A renormalized lower bound for the spin-1 XYZ chain with single-ion anisotropy and a field along z

Each site n ∈ ℤ has a spin Sₙ of length 1 (ħ = 1), and

H = Σₙ [SˣₙSˣₙ₊₁ + 0.75 SʸₙSʸₙ₊₁ + 1.5 SᶻₙSᶻₙ₊₁ + 0.25 (Sᶻₙ)² − 1.5 Sᶻₙ].

Bound the ground-state energy per site, e, by consistent marginals that a matrix-product tensor compresses.

Bounds are rounded outwards (lower ones down, upper ones up). Gaps come from the printed numbers.

Turning every second spin by π about z makes the summand −SˣₙSˣₙ₊₁ − 0.75 SʸₙSʸₙ₊₁ + 1.5 SᶻₙSᶻₙ₊₁ + 0.25 (Sᶻₙ)² − 1.5 Sᶻₙ, and all below is in that frame. Take the matrix-product state with A(+) = [[−14, −9], [9, 4]], A(0) = [[15, −3], [3, 4]] and A(−) = [[−9, 8], [−8, 8]]. On the entries 11, 12, 22 of a symmetric M, its transfer map M → ΣAMAᵀ is [[502, 18, 154], [−9, −222, 16], [154, −32, 96]], with leading eigenvalue 553.77. Contracting with the left and right fixed points [[0.748, 0.003], [0.003, 0.252]] and [[0.748, −0.003], [−0.003, 0.252]] (shown rounded) gives ⟨SˣₙSˣₙ₊₁⟩ = 0.6828, ⟨SʸₙSʸₙ₊₁⟩ = 0.2586, ⟨SᶻₙSᶻₙ₊₁⟩ = −0.2730, ⟨(Sᶻₙ)²⟩ = 0.6211 and ⟨Sᶻₙ⟩ = 0.1893, so e ≤ −1.414. Bond dimension χ = 48 gives e ≤ −1.457. The best product state found has −1.250, which puts the correlation energy at about 0.207. Gaps to −1.457, in brackets below, are fractions of that.

Minimizing the energy over density matrices of a window whose left and right marginals agree gives e ≥ −2.015 on 2 sites (270%), −1.562 on 3 (51%), −1.523 on 4 (32%) and −1.480 on 5 (11%), the last in 2 s.

Beyond four sites, keep only ω = (1⊗W⊗1)ρ(1⊗W⊗1)ᵀ, of side 9χ², where W sends the inner spins to the product of their matrices: ++ → [[115, 90], [−90, −65]], +0 → [[−237, 6], [147, −11]], +− → [[198, −184], [−113, 104]], 0+ → [[−237, −147], [−6, −11]], 00 → [[216, −57], [57, 7]], 0− → [[−111, 96], [−59, 56]], −+ → [[198, 113], [184, 104]], −0 → [[−111, 59], [−96, 56]], −− → [[17, −8], [8, 0]], and so on. If R and L multiply in one more spin's matrix on the right and on the left, the next length's ω′ ⪰ 0 has tr_right ω′ = (1⊗R)ω(1⊗R)ᵀ and tr_left ω′ = (L⊗1)ω(L⊗1)ᵀ. The state is also averaged over the rotation by π about z, which the four-site ρ must respect. The true state meets all these conditions whatever the tensor, so each entry below is a lower bound on e. A column ends when it stalls, closes the gap or grows costly.

sites | side of ρ | the tensor above | a χ = 3 tensor with energy −1.442
6 | 729 | −1.482 (12%), 0.1 s | −1.477 (9.7%), 2 s
8 | 6561 | −1.479 (11%), 0.2 s | −1.471 (6.8%), 4 s
12 | 3¹² | −1.479 (11%), 0.4 s | −1.469 (5.8%), 7 s
16 | 3¹⁶ | −1.479 (11%), 0.6 s | −1.468 (5.3%), 11 s
24 | 3²⁴ | not run | −1.468 (5.3%), 21 s

Compression leaves a gap of 0.011 at best in this table, 2.1 times smaller than the 0.023 of five full sites. A random χ = 2 tensor gives −1.500 (21%) on 12 sites. Altogether −1.468 ≤ e ≤ −1.457. The lower bound comes from the table's entry for 24 sites and χ = 3, and the upper from the state with χ = 48, by separate certificates that are not printed.

uncertified mean, in the turned frame | optimum on 24 sites, χ = 3 | a trial state of large χ
SˣₙSˣₙ₊₁ | 0.4512 | 0.3454
SʸₙSʸₙ₊₁ | 0.2934 | 0.2393
SᶻₙSᶻₙ₊₁ | −0.5691 | −0.7270
(Sᶻₙ)² | 0.7513 | 0.8376
Sᶻₙ | 0.0869 | 0.0341